Cutting 2-phenylbutadiene into fragments: lower bounds in the Hubbard model

The molecule is C₁₀H₁₀, with the SMILES C=CC(=C)c1ccccc1. Its 10 carbons, numbered in that order, have one π orbital each, and the 10 bonds are 1–2–3–4, 5–6–7–8–9–10, 3–5 and 5–10. The Hamiltonian is H = −t Σ hᵢⱼ + U Σ nᵢ↑nᵢ↓, where hᵢⱼ = Σσ (c†ᵢσ cⱼσ + h.c.) hops along a bond. Here t = 1 and U = 4, so energies are in units of t.

We bound E₀, the lowest energy of this finite lattice model with 10 π electrons, using interacting pieces of at most six atoms.

Bounds are rounded outwards (lower ones down, upper ones up). Gaps and percentages come from the printed numbers.

From above, the best determinant found, which breaks spin symmetry with |n↑ − n↓| up to 0.88, gives −4.658 and a Lanczos vector of spin 0 over 63,504 determinants gives E₀ ≤ −5.902, with a hopping energy of −10.1. For a lower bound, put xᵢ = nᵢ − 1 and qᵢ = xᵢ²/2. Since Σxᵢ = 0, the on-site terms equal 4Σqᵢ. If H is cut into pieces, E₀ is at least the sum of their lowest eigenvalues, each taken over all electron numbers N and spins S (Anderson's bound).

Start with the hexagons with linking pieces. A linking piece is a bond that those rings miss, with its neighbours if that makes at most six. Each term is shared equally among those of the three pieces that contain it.

piece | how many | N, S | energy ≥
−h₁₂ − (1/2)(h₂₃ + h₃₄ + h₃₅) + 4q₁ + 2(q₂ + q₃ + q₄) + (4/3)q₅ | 1 | 5, 1/2 | −1.772
−(1/2)(h₂₃ + h₃₄ + h₃₅ + h₅₆ + h₅,₁₀) + 2(q₂ + q₃ + q₄ + q₆ + q₁₀) + (4/3)q₅ | 1 | 6, 0 | −1.475
−(1/2)(h₅₆ + h₅,₁₀) − (h₆₇ + h₇₈ + h₈₉ + h₉,₁₀) + (4/3)q₅ + 2(q₆ + q₁₀) + 4(q₇ + q₈ + q₉) | 1 | 6, 0 | −3.414

So E₀ ≥ −1.772 − 1.475 − 3.414 = −6.661. The pieces' ground states disagree: ⟨h₂₃⟩ is 0.46 in {1, 2, 3, 4, 5} but 0.99 in {2, 3, 4, 5, 6, 10} (the symmetry-averaged trial state has 0.66), and ⟨q₆⟩ is 0.065 in {2, 3, 4, 5, 6, 10} but 0.140 in {5, 6, 7, 8, 9, 10} (the trial state has 0.111). Moving a little of a term to the piece where it contributes the higher energy raises the sum.

The next table tunes the shares, then adds a free-electron piece that spans the whole graph (its minimum is −Σ|one-electron levels|), and then lets overlapping pieces trade terms Sᵢ·Sⱼ, xᵢxⱼ and longer hops that cancel in the sum. A piece that lies inside a larger one is dropped.

pieces | how many | atoms in each | equal | tuned | free piece | trades | gap/hopping energy | seconds
bonds | 10 | 2 | −12.457 | −12.361 | −10.056 | −10.056 | 41% | 1.4
stars (an atom and its neighbours) | 8 | 3–4 | −7.662 | −6.732 | −6.732 | −6.674 | 7.6% | 2.3
connected triples | 12 | 3 | −8.288 | −7.387 | −7.360 | −7.339 | 14% | 3.1
hexagons with linking pieces | 3 | 5–6 | −6.661 | −6.149 | −6.149 | −6.083 | 1.8% | 9.7
connected sets of four | 16 | 4 | −8.231 | −6.528 | −6.528 | −6.368 | 4.6% | 7.4
bonds with all their neighbours | 8 | 4–6 | −7.496 | −6.404 | −6.404 | −6.271 | 3.7% | 12

For the hexagons with linking pieces, the three steps remove 67%, 0% and 9% of the equal shares' gap.

Here is a whole certificate on the hexagons with linking pieces, with the shares from the column “trades” rounded. One piece is left with no terms. A piece's slack is its mean in the trial state less its bound.

piece | copies | N, S | energy ≥ | slack
−h₁₂ − 0.8h₂₃ − 0.5h₃₄ − 0.4h₃₅ + 4(q₁ + q₂) + 2.4q₃ + 2.2q₄ + 0.1q₅ + 0.1(x₂x₄ + x₃x₄) − 0.2x₂x₅ − 0.4(x₃x₅ + x₄x₅) − 0.2S₂·S₅ + 0.3S₄·S₅ | 1 | 5, 1/2 | −1.572 | 0.016
−0.2h₂₃ − 0.5(h₃₄ + h₅₆ + h₅,₁₀) − 0.6h₃₅ + 1.6q₃ + 1.8q₄ + 3.4q₅ + 0.4(q₆ + q₁₀) − 0.1(x₂x₄ + x₃x₄) + 0.2x₂x₅ + 0.4(x₃x₅ + x₄x₅) + 0.1(x₅x₆ + x₅x₁₀) − 0.3x₆x₁₀ + 0.2S₂·S₅ − 0.3S₄·S₅ + 0.3(S₅·S₆ + S₅·S₁₀) + 0.4S₆·S₁₀ | 1 | 6, 1 | −1.562 | 0.104
−0.5(h₅₆ + h₅,₁₀) − (h₆₇ + h₇₈ + h₈₉ + h₉,₁₀) + 0.5q₅ + 3.6(q₆ + q₁₀) + 4(q₇ + q₈ + q₉) − 0.1(x₅x₆ + x₅x₁₀) + 0.3x₆x₁₀ − 0.3(S₅·S₆ + S₅·S₁₀) − 0.4S₆·S₁₀ | 1 | 6, 0 | −2.963 | 0.075

So E₀ ≥ −1.572 − 1.562 − 2.963 = −6.097. The slacks add up to 0.195, which is this certificate's gap, and 53% of that lies in the piece on {2, 3, 4, 5, 6, 10}. The best entry in the table of all the cuts gives −6.083 ≤ E₀ ≤ −5.902.